Choosing moments to bound the energy of a C₁₀H₁₀ non-Kekulé diradical with one pentagon in the Pariser–Parr–Pople model

The molecule is C₁₀H₁₀, with the SMILES [CH2]C(=C)C([CH2])=C1C=CC=C1. Its 10 carbons, numbered in that order, have one π orbital each, and the 10 bonds are 1–2–3, 4–5, 6–7–8–9–10, 2–4, 4–6 and 6–10. The Hamiltonian is H = −t Σ hᵢⱼ + U Σ nᵢ↑nᵢ↓ + Σ Vᵢⱼ(nᵢ − 1)(nⱼ − 1), where hᵢⱼ = Σσ (c†ᵢσ cⱼσ + h.c.) hops along a bond. Here t = 2.4 eV and U = 11.13 eV. The geometry is idealized as flat, with bonds of 1.4 Å, regular rings, radial bonds from the rings and 120° angles in the chains; 1–2–4–5 and 2–4–6–7 are trans. The last sum has each pair of atoms once. At r Å apart, Vᵢⱼ is the Mataga–Nishimoto form U/(1 + Ur/14.4) rounded to 0.01 eV, which at the shortest distances gives 5.35 eV at 1.40 Å, 4.05 eV at 2.265 Å and 3.87 eV at 2.425 Å.

E₀ is the lowest energy of this finite lattice model with 10 π electrons. Which of nine families of constraints raise a lower bound on it most cheaply?

Bounds are rounded outwards (lower ones down, upper ones up), and in the table of candidates, shares between 1.5% and 2% are rounded down. Unless stated otherwise, gaps and percentages come from the printed numbers.

The Hückel levels are −5.4363, −4.2360, −2.4000, −1.4833, −0.9775, 0, 1.7829, 3.6534, 3.8833 and 5.2135 eV, so 10 free electrons close a shell below a gap of 0.9775 eV, at a total of −29.07 eV. With the interaction, the best determinant found, which breaks spin symmetry with |n↑ − n↓| up to 0.77, gives E₀ ≤ −14.984 eV, and a Lanczos vector of spin 0 over 63,504 determinants gives E₀ ≤ −16.860 eV. Their difference, 1.876 eV, serves as the correlation energy.

A ground state makes the matrix ⟨A†B⟩ positive semidefinite for A, B in any list of operators, and has ⟨A†(Σnᵢ − 10)⟩ = 0, so the least ⟨H⟩ under these conditions is a lower bound. The first list has 1, cᵢσ, nᵢ, nᵢ↑nᵢ↓, cᵢ↑cᵢ↓, the spins Sᵢ and their adjoints. Averaging over spin rotations leaves 335 unknown moments, and the bound is −27.813 eV. No state has the optimal moments found. They make atom 2 empty, single and double with probabilities p₀ = 0.000, p₁ = 1.000 and p₂ = 0.000, for which Cauchy–Schwarz limits √(⟨h₁₂⟩² + ⟨h₂₃⟩² + ⟨h₂₄⟩²) to √(8p₁)(√p₀ + √p₂) = 0.00, yet they have √(1.322² + 1.322² + 0.701²) = 2.00.

At atom 2 the equations of motion are
  [c₂↑, H] = −2.4c₁↑ − 2.4c₃↑ − 2.4c₄↑ + 11.13n₂↓c₂↑ + φc₂↑,
  [n₂↓c₂↑, H] = 11.13n₂↓c₂↑ + φn₂↓c₂↑ − 2.4(n₂↓c₁↑ − S⁻₂c₁↓ + c†₁↓c₂↑c₂↓) − 2.4(n₂↓c₃↑ − S⁻₂c₃↓ + c†₃↓c₂↑c₂↓) − 2.4(n₂↓c₄↑ − S⁻₂c₄↓ + c†₄↓c₂↑c₂↓),
where φ = 5.35(n₁ − 1) + 5.35(n₃ − 1) + 5.35(n₄ − 1) + 3.87(n₅ − 1) + … is the potential of the other atoms.
They suggest some of these nine candidates, each taken together with adjoints, spin-rotated images and i ↔ j:
- Hubbard operators: nᵢ↓cᵢ↑ on the 10 atoms
- bond hops: c†ᵢσ cⱼσ′ on the 10 bonds
- spin-dressed electrons: Sᶻᵢcⱼ↑ + S⁻ᵢcⱼ↓ on the 10 bonds
- charge-dressed electrons: nᵢcⱼ↑ on the 10 bonds
- spin-3/2 operators: S⁺ᵢcⱼ↓ on the 10 bonds
- exchange operators: Sᵢ·Sⱼ on the 10 bonds
- distant spin dressings: Sᶻᵢcₖ↑ + S⁻ᵢcₖ↓ on the 13 pairs i, k two bonds apart
- distant pairs: cᵢσ cₖσ′ on the 13 pairs i, k two bonds apart
- two-site density matrices: ρ ⪰ 0 on the 10 bonds

Each round tries every candidate left. The table gives the share of the remaining gap that it closes, and in brackets the moments that it adds. Of those that close at least 2% and a third of the round's largest share, the best per added moment is kept. A row ends when its family is kept. We stop after six rounds. Figures for sets whose bounds aren't printed use unrounded values.

candidate | round 1 | round 2 | round 3 | round 4 | round 5 | round 6
Hubbard operators | 67% (135) | 55% (105)
bond hops | 73% (427) | 62% (407) | 34% (407)
spin-dressed electrons | 0% (357) | 34% (327) | 38% (487) | 44% (448)
charge-dressed electrons | 50% (357) | 29% (327) | 32% (487) | 14% (448) | 15% (717) | 23% (1018)
spin-3/2 operators | 0% (239) | 5% (219) | 0.1% (219) | 0.1% (180) | 1.6% (128) | <0.1% (88)
exchange operators | 0% (205) | 0% (205) | 0% (205) | <0.1% (295) | 0.2% (269) | 1% (228)
distant spin dressings | 0% (535) | 10% (535) | 27% (686) | 36% (630) | 29% (986)
distant pairs | 1% (286) | 8% (286) | 0.4% (260) | 10% (207) | 7% (207) | 3% (188)
two-site density matrices | 30% (30)

round | added | moments | largest block | seconds for the kept set | E₀ ≥ | gap/correlation energy
1 | two-site density matrices | 365 | 20 | 0.7 | −24.496 | 407%
2 | Hubbard operators | 470 | 20 | 0.9 | −20.300 | 183%
3 | bond hops | 877 | 40 | 2.0 | −19.122 | 121%
4 | spin-dressed electrons | 1325 | 40 | 3.4 | −18.121 | 67%
5 | distant spin dressings | 2311 | 66 | 13 | −17.754 | 48%
6 | charge-dressed electrons | 3329 | 86 | 32 | −17.548 | 37%

The spin-dressed electrons work together with the two-site density matrices: they raise the bound by under 0.001 eV in round 1, but by 2.568 eV in round 2. Leaving one family out of the final set multiplies its gap by 1.07 (two-site density matrices), 1.89 (Hubbard operators), 1.47 (bond hops), 1.76 (spin-dressed electrons), 1.57 (distant spin dressings) and 1.30 (charge-dressed electrons).

Here are some uncertified moments of the optima found, beside the trial state's. Spin correlations are left out where the energy needn't fix them yet.

moment | round 1 | round 2 | round 6 | trial state
⟨n₁⟩ | 0.988 | 0.996 | 0.993 | 0.994
⟨n₂⟩ | 1.002 | 0.995 | 0.997 | 1.000
⟨n₃⟩ | 0.987 | 0.996 | 0.996 | 0.997
⟨n₄⟩ | 0.992 | 0.988 | 0.985 | 0.978
⟨n₅⟩ | 1.005 | 0.996 | 0.989 | 0.982
⟨n₆⟩ | 1.006 | 1.005 | 1.003 | 0.951
⟨n₇⟩ | 1.008 | 1.008 | 1.015 | 1.055
⟨n₁↑n₁↓⟩ | 0.046 | 0.069 | 0.085 | 0.083
⟨n₂↑n₂↓⟩ | 0.064 | 0.164 | 0.165 | 0.168
⟨n₃↑n₃↓⟩ | 0.048 | 0.071 | 0.085 | 0.085
⟨n₄↑n₄↓⟩ | 0.051 | 0.156 | 0.158 | 0.158
⟨n₅↑n₅↓⟩ | 0.058 | 0.094 | 0.098 | 0.091
⟨n₆↑n₆↓⟩ | 0.064 | 0.146 | 0.162 | 0.128
⟨n₇↑n₇↓⟩ | 0.066 | 0.127 | 0.148 | 0.182
⟨h₁₂⟩ | 1.207 | 1.208 | 1.157 | 1.160
⟨h₂₃⟩ | 1.234 | 1.217 | 1.155 | 1.159
⟨h₂₄⟩ | 0.981 | 0.747 | 0.704 | 0.676
⟨h₄₅⟩ | 1.245 | 1.383 | 1.333 | 1.284
⟨h₄₆⟩ | 1.089 | 0.898 | 0.883 | 0.946
⟨h₆₇⟩ | 1.066 | 1.007 | 0.951 | 0.790
⟨h₆,₁₀⟩ | 0.966 | 1.011 | 0.953 | 0.783
⟨S₁·S₂⟩ | – | – | −0.291 | −0.297
⟨S₂·S₃⟩ | – | – | −0.290 | −0.296
⟨S₂·S₄⟩ | – | – | −0.096 | −0.095
⟨S₄·S₅⟩ | – | – | −0.365 | −0.344
⟨S₄·S₆⟩ | – | – | −0.153 | −0.186
⟨S₆·S₇⟩ | – | – | −0.211 | −0.113

With the multipliers checked in interval arithmetic, the families kept give −17.548 ≤ E₀ ≤ −16.860 eV. For the plain Hubbard model on the same graph, in units of t, here is the bracket with the first list and Hubbard operators, and the share of it that one more family closes.

model | Hubbard, U = 1t | Hubbard, U = 2t | Hubbard, U = 4t
E₀ ≤ | −9.617 | −7.776 | −5.337
E₀ ≥ | −9.992 | −8.555 | −6.523
bond hops | 6% | 4% | 5%
spin-dressed electrons | 65% | 58% | 56%
charge-dressed electrons | 18% | 13% | 15%
spin-3/2 operators | 0% | 0% | 0%
exchange operators | 0% | 0% | 0%
distant spin dressings | 58% | 43% | 32%
distant pairs | 0% | 0% | 0%
two-site density matrices | 2% | 0% | 0%